Band gap of a local-pseudopotential model of virtual-crystal Al0.5Ga0.5Sb in the zincblende structure

The lattice is face-centred cubic (F4̄3m), with a = 6.12 Å. In conventional axes, a primitive cell has Al0.5Ga0.5 at (0, 0, 0), and Sb at (1/4, 1/4, 1/4). Reciprocal vectors G = (h, j, l) have integer entries that are all even or all odd, and a position τ has phase G·τ = 2π(hτ₁ + jτ₂ + lτ₃).

In eV, an electron has H = 4.02 |k + G|² + V, where |G|² = h² + j² + l², with no spin–orbit coupling and no cutoff on G. V(G) is the mean of w exp(−iG·τ) over the two atoms' positions τ. The model's form factors w vanish except at these G and their images under symmetry:

G | G² | w of Al0.5Ga0.5 | w of Sb
(1, 1, 1) | 3 | −2.11 | −3.74
(2, 0, 0) | 4 | −1.5 | −2.73
(2, 2, 0) | 8 | 0.48 | −0.2
(3, 1, 1) | 11 | 0.95 | 0.54

The lowest four bands Eₙ(k) are filled. Bound the gap Δ = min E₅(k) − max E₄(k) over the whole zone.

Bounds on V, |k| and the bands are rounded outwards (lower ones down, upper ones up), and scaled squared distances up. Unless stated otherwise, percentages and bounds on Δ come from the printed numbers.

Each species' structure factor gives the Fourier coefficients:

G | count | Σ exp(−iG·τ), Al0.5Ga0.5 | Σ exp(−iG·τ), Sb | V(G)
(1, 1, 1) | 8 | 1 | i | −1.055 − 1.87i
(2, 0, 0) | 6 | 1 | −1 | 0.615
(2, 2, 0) | 12 | 1 | 1 | 0.14
(3, 1, 1) | 24 | 1 | −i | 0.475 − 0.27i

With their counts, the sizes add up to about 35.7, and subdividing the cell proves V ≥ −15.7. Symmetry and time reversal leave 1/48 of the zone, a polyhedron with corners Γ = (0, 0, 0), L = (1/2, 1/2, 1/2), X = (1, 0, 0), U = (1, 1/4, 1/4), K = (3/4, 3/4, 0) and W = (1, 1/2, 0). There |k| ≤ 1.119, so beyond a cutoff H ≥ d(G) = 4.02(|G| − 1.119)² − 15.7. Once every d exceeds 13, the Ritz matrix minus Σ V|G⟩⟨G|V/(d − 13) over omitted waves (Schur) is a lower matrix, whose levels below 13 eV are lower bounds. Where a coarse search puts the edges, the two matrices give:

waves | next G² | least d | E₄ at Γ | E₅ at Γ
27 | 11 | 4 | ≤ 7.39, no lower bound | ≤ 8.63, no lower bound
59 | 16 | 18 | [6.75, 7.04] | [8.04, 8.33]
137 | 27 | 51 | [6.967, 6.983] | [8.272, 8.284]
283 | 43 | 103 | [6.976541, 6.976616] | [8.279234, 8.279293]

With 283 waves, the main points of the zone have these levels.

k | levels for V = 0 | lower bands, roughly | E₄ | E₅
Γ | 0, 12.06 (×8) | −3.4, 7.0, 7.0 | [6.97, 6.98] | [8.27, 8.28]
L | 3.02 (×2), 11.06 (×6) | −2.2, 2.1, 6.2 | [6.24, 6.25] | [8.75, 8.76]
X | 4.02 (×2), 8.04 (×4) | −1.8, 1.9, 5.2 | [5.18, 5.19] | [8.96, 8.97]
W | 5.03 (×4), 13.07 (×4) | −1.7, 2.1, 4.5 | [4.74, 4.75] | [11.56, 11.57]
U | 4.52 (×3), 8.54 (×2) | −1.8, 2.1, 4.3 | [5.48, 5.49] | [9.49, 9.50]

In between, H(k) − 4.02|k|² is affine in k. So on a tetrahedron, the top Ritz value in the centre's four valence states is convex, and its corner values bound E₄ from above. For E₅, add to the lower matrix a large multiple of the projector on the centre's four lowest states. That has rank four, so the least eigenvalue μ is still at most E₅. For any point c, μ − 4.02|k − c|² is concave in k, so its least value at the corners bounds the whole cell. With rounded entries, twelve tetrahedra give E₅ ≥ 7.80:

corners (worst 6 cells) | μ there | c | 4.02 × squared distance to c | least difference
Γ, (1/2, 0, 0), (1/2, 1/8, 1/8), (1/2, 1/4, 0) | 7.80, 9.46, 9.80, 10.17 | Γ | 0, 1.01, 1.14, 1.26 | 7.80
Γ, (1/4, 1/4, 1/4), (1/2, 1/8, 1/8), (1/2, 1/4, 0) | 7.83, 8.77, 9.82, 10.22 | Γ | 0, 0.76, 1.14, 1.26 | 7.83
Γ, (1/4, 1/4, 1/4), (3/8, 3/8, 0), (1/2, 1/4, 0) | 7.83, 8.82, 10.18, 10.38 | Γ | 0, 0.76, 1.14, 1.26 | 7.83
(1/2, 1/4, 0), L, U, W | 10.26, 7.94, 9.07, 11.12 | (0.56, 0.47, 0.47) | 1.10, 0.03, 1.17, 1.67 | 7.90
(1/2, 1/4, 0), L, K, W | 10.24, 7.95, 9.14, 11.12 | (0.53, 0.53, 0.45) | 1.14, 0.02, 1.21, 1.71 | 7.93
(1/2, 1/8, 1/8), L, U, (1/2, 1/4, 0) | 9.81, 8.05, 9.16, 10.15 | (0.57, 0.47, 0.47) | 0.98, 0.03, 1.14, 1.11 | 8.02

Conversely, E₄ ≥ 6.976541 at Γ and E₅ ≤ 8.279293 there too, so Δ ≤ 1.302752. The slack is the distance to that, as a share of its size. Now bisect the worst cell repeatedly, each half keeping its parent's bound if that is better. Here the corner values and distances aren't rounded.

tetrahedra | max E₄ ≤ | min E₅ ≥ | Δ ≥ | slack | time
3 + 3 | 10.17 | 7.06 | −3.11 | 339% | 0.97 s
12 + 12 | 8.12 | 7.80 | −0.32 | 125% | 4.7 s
50 + 50 | 7.13 | 8.20 | 1.07 | 18% | 19 s
200 + 200 | 6.9800 | 8.2792 | 1.2992 | 0.27% | 80 s
600 + 200 | 6.97663 | 8.27923 | 1.30260 | 0.012% | 110 s

So 1.30260 ≤ Δ ≤ 1.302752 eV in this model. Before rounding, the cutoff's uncertainty in the two levels behind the upper bound makes up 94% of this interval. Discarding the cells whose bounds rule them out puts the maximum within 0.17 of Γ and the minimum within 0.0022 of Γ, up to symmetry. The direct gap at Γ is at most 8.279293 − 6.976541 = 1.302752, and so within 0.000152 of Δ.

Measured from E₄ at Γ, band 5 at three of these points depends on the form factors as follows.

w set to 0 at | Γ | L | X
no shell | [1.29, 1.31] | [1.77, 1.79] | [1.98, 2.00]
G² = 3 | [0.00, 0.01] | [−0.62, −0.61] | [−3.42, −3.41]
G² = 4 | [1.22, 1.23] | [1.17, 1.18] | [1.23, 1.24]
G² = 8 | [0.85, 0.86] | [1.57, 1.58] | [1.96, 1.97]
G² = 11 | [0.00, 0.01] | [0.08, 0.09] | [0.90, 0.91]